Completing the square for a soft Coulomb potential in two dimensions

(a) A particle in two dimensions has H = −∇² + V with V = −10/√(1 + r²) + 4/(1 + r²) (ħ²/2m = 1). E₀ is its lowest energy. Bound E₀ from below by factorizing H, and from above by a trial state.
(b) E₀ is its lowest energy with angular momentum ℓ = 1. The rest is as in (a).
(c) E₀ is its lowest energy with angular momentum ℓ = 2. The rest is as in (a).

Bounds are rounded outwards (lower ones down, upper ones up). Gaps, and the percentages by which bounds miss, come from the rounded numbers as printed.

(a) The ground state has no node, so work among radial states. Here ∇²ψ = ψ″ + ψ′/r, with weight r. Put y = 1/√(1 + r²) ∈ (0, 1], so that y′ = −ry³, r² = 1/y² − 1 and V = 4y² − 10y.

For real W(r), integrating ‖ψ′ + Wψ‖² by parts gives H = A†A + U, with A = d/dr + W and U = V + div W − W², where div W = W′ + W/r. As A†A ≥ 0, E₀ ≥ inf U, and a number lies under U if the difference can be written with no negative term.

With W = ary, U = −a² + (a − 10)y + (a² + 4)y² + ay³, and inf U is largest near a = 1.07. For W = ry,
  div W = y + y³ and W² = 1 − y²
  U = −1 − 9y + 5y² + y³
  U + 181/40 = 141/40 − 9y + 5y² + y³ = (y − 3/4)²(89/16 + y) + (15/16)(y − 13/20)² ≥ 0
so E₀ ≥ −181/40 > −4.53.

Upper bound. The mean energy of any trial state is at least E₀. Take ψ = φ = y², so that ψ′/φ = −2ry². Averaging over the normalized φ², ⟨yⁿ⁺²⟩/⟨yⁿ⟩ = (n + 2)/(n + 4) and ⟨y⟩ = 2/3 (a ratio of beta functions), so ⟨y⟩ = 2/3, ⟨y²⟩ = 1/2 and ⟨y⁴⟩ = 1/3. Then
  kinetic = ⟨4y² − 4y⁴⟩ = 2 − 4/3 = 2/3
  potential = ⟨−10y + 4y²⟩ = −20/3 + 2 = −14/3
and E₀ ≤ 2/3 − 14/3 = −4.

So −4.53 ≤ E₀ ≤ −4.00, a gap of 31% of the zero-point energy (1.73). Numerically (uncertified) E₀ ≈ −4.273. On the same scale the lower bound misses it by 15%, and the upper by 16%. In the numerical state, ⟨A†A⟩ makes up 12% of E₀ + 181/40 and ⟨U + 181/40⟩ the other 88%.

(b) Writing ψ = re^(iθ)f(r) makes f a radial function in 4 dimensions, with ∇²f = f″ + 3f′/r and weight r³.

For real W(r), integrating ‖f′ + Wf‖² by parts gives H = A†A + U, with A = d/dr + W and U = V + div W − W², where div W = W′ + 3W/r.

With W = ary, U = −a² + (3a − 10)y + (a² + 4)y² + ay³, and inf U is largest near a = 1.16. For W = 5ry/4,
  div W = 15y/4 + 5y³/4 and W² = 25/16 − 25y²/16
  U = −25/16 − 25y/4 + 89y²/16 + 5y³/4
  U + 63/20 = 127/80 − 25y/4 + 89y²/16 + 5y³/4 = (y − 1/2)²(247/48 + 5y/4) + (5/3)(y − 17/40)² ≥ 0
so E₀ ≥ −63/20 = −3.15.

Upper bound. Take f = φ = y³, so that f′/φ = −3ry². Averaging over the normalized φ², ⟨yⁿ⁺²⟩/⟨yⁿ⟩ = (n + 2)/(n + 6) and ⟨y⟩ = 8/15 (a ratio of beta functions), so ⟨y⟩ = 8/15, ⟨y²⟩ = 1/3 and ⟨y⁴⟩ = 1/6. Then
  kinetic = ⟨9y² − 9y⁴⟩ = 3 − 3/2 = 3/2
  potential = ⟨−10y + 4y²⟩ = −16/3 + 4/3 = −4
and E₀ ≤ 3/2 − 4 = −5/2 = −2.5.

So −3.15 ≤ E₀ ≤ −2.50, a gap of 22% of the binding energy. Numerically (uncertified) E₀ ≈ −2.949. On the same scale the lower bound misses it by 6.8%, and the upper by 15%. In the numerical state, ⟨A†A⟩ makes up 8% of E₀ + 63/20 and ⟨U + 63/20⟩ the other 92%.

(c) Writing ψ = r²e^(2iθ)f(r) makes f a radial function in 6 dimensions, with ∇²f = f″ + 5f′/r and weight r⁵.

For real W(r), integrating ‖f′ + Wf‖² by parts gives H = A†A + U, with A = d/dr + W and U = V + div W − W², where div W = W′ + 5W/r.

With W = ary, U = −a² + (5a − 10)y + (a² + 4)y² + ay³, and inf U is largest near a = 1.12. For W = 7ry/6,
  div W = 35y/6 + 7y³/6 and W² = 49/36 − 49y²/36
  U = −49/36 − 25y/6 + 193y²/36 + 7y³/6
  U + 17/8 = 55/72 − 25y/6 + 193y²/36 + 7y³/6 = (y − 1/3)²(1747/324 + 7y/6) + (121/162)(y − 31/66)² ≥ 0
so E₀ ≥ −17/8 > −2.13.

With W = r(ay + by²), U = −a² + (−2ab + 5a − 10)y + (a² − b² + 4b + 4)y² + (2ab + a)y³ + (b² + 2b)y⁴, and inf U is largest near a = 1.34 and b = −0.675. For W = r(4y/3 − 2y²/3),
  div W = 20y/3 − 8y²/3 + 4y³/3 − 4y⁴/3 and W² = 16/9 − 16y/9 − 4y²/3 + 16y³/9 − 4y⁴/9
  U = −16/9 − 14y/9 + 8y²/3 − 4y³/9 − 8y⁴/9
  U + 203/100 = 227/900 − 14y/9 + 8y²/3 − 4y³/9 − 8y⁴/9 = (y − 7/20)²[(1 − y)(88/45 + 8y/9) + 652/9225] + (49/18450)(y − 43/35)² ≥ 0
so E₀ ≥ −203/100 = −2.03.

Upper bound. Take f = φ = y⁴, so that f′/φ = −4ry². Averaging over the normalized φ², ⟨yⁿ⁺²⟩/⟨yⁿ⟩ = (n + 2)/(n + 8) and ⟨y⟩ = 16/35 (a ratio of beta functions), so ⟨y⟩ = 16/35, ⟨y²⟩ = 1/4 and ⟨y⁴⟩ = 1/10. Then
  kinetic = ⟨16y² − 16y⁴⟩ = 4 − 8/5 = 12/5
  potential = ⟨−10y + 4y²⟩ = −32/7 + 1 = −25/7
and E₀ ≤ 12/5 − 25/7 = −41/35 < −1.17.

So −2.03 ≤ E₀ ≤ −1.17, a gap of 43% of the binding energy. Numerically (uncertified) E₀ ≈ −2.011. On the same scale the lower bounds −2.13 and −2.03 miss it by 5.9% and 0.94%, and the upper by 42%. In the numerical state, and for the last W, ⟨A†A⟩ makes up 1% of E₀ + 203/100 and ⟨U + 203/100⟩ the other 99%.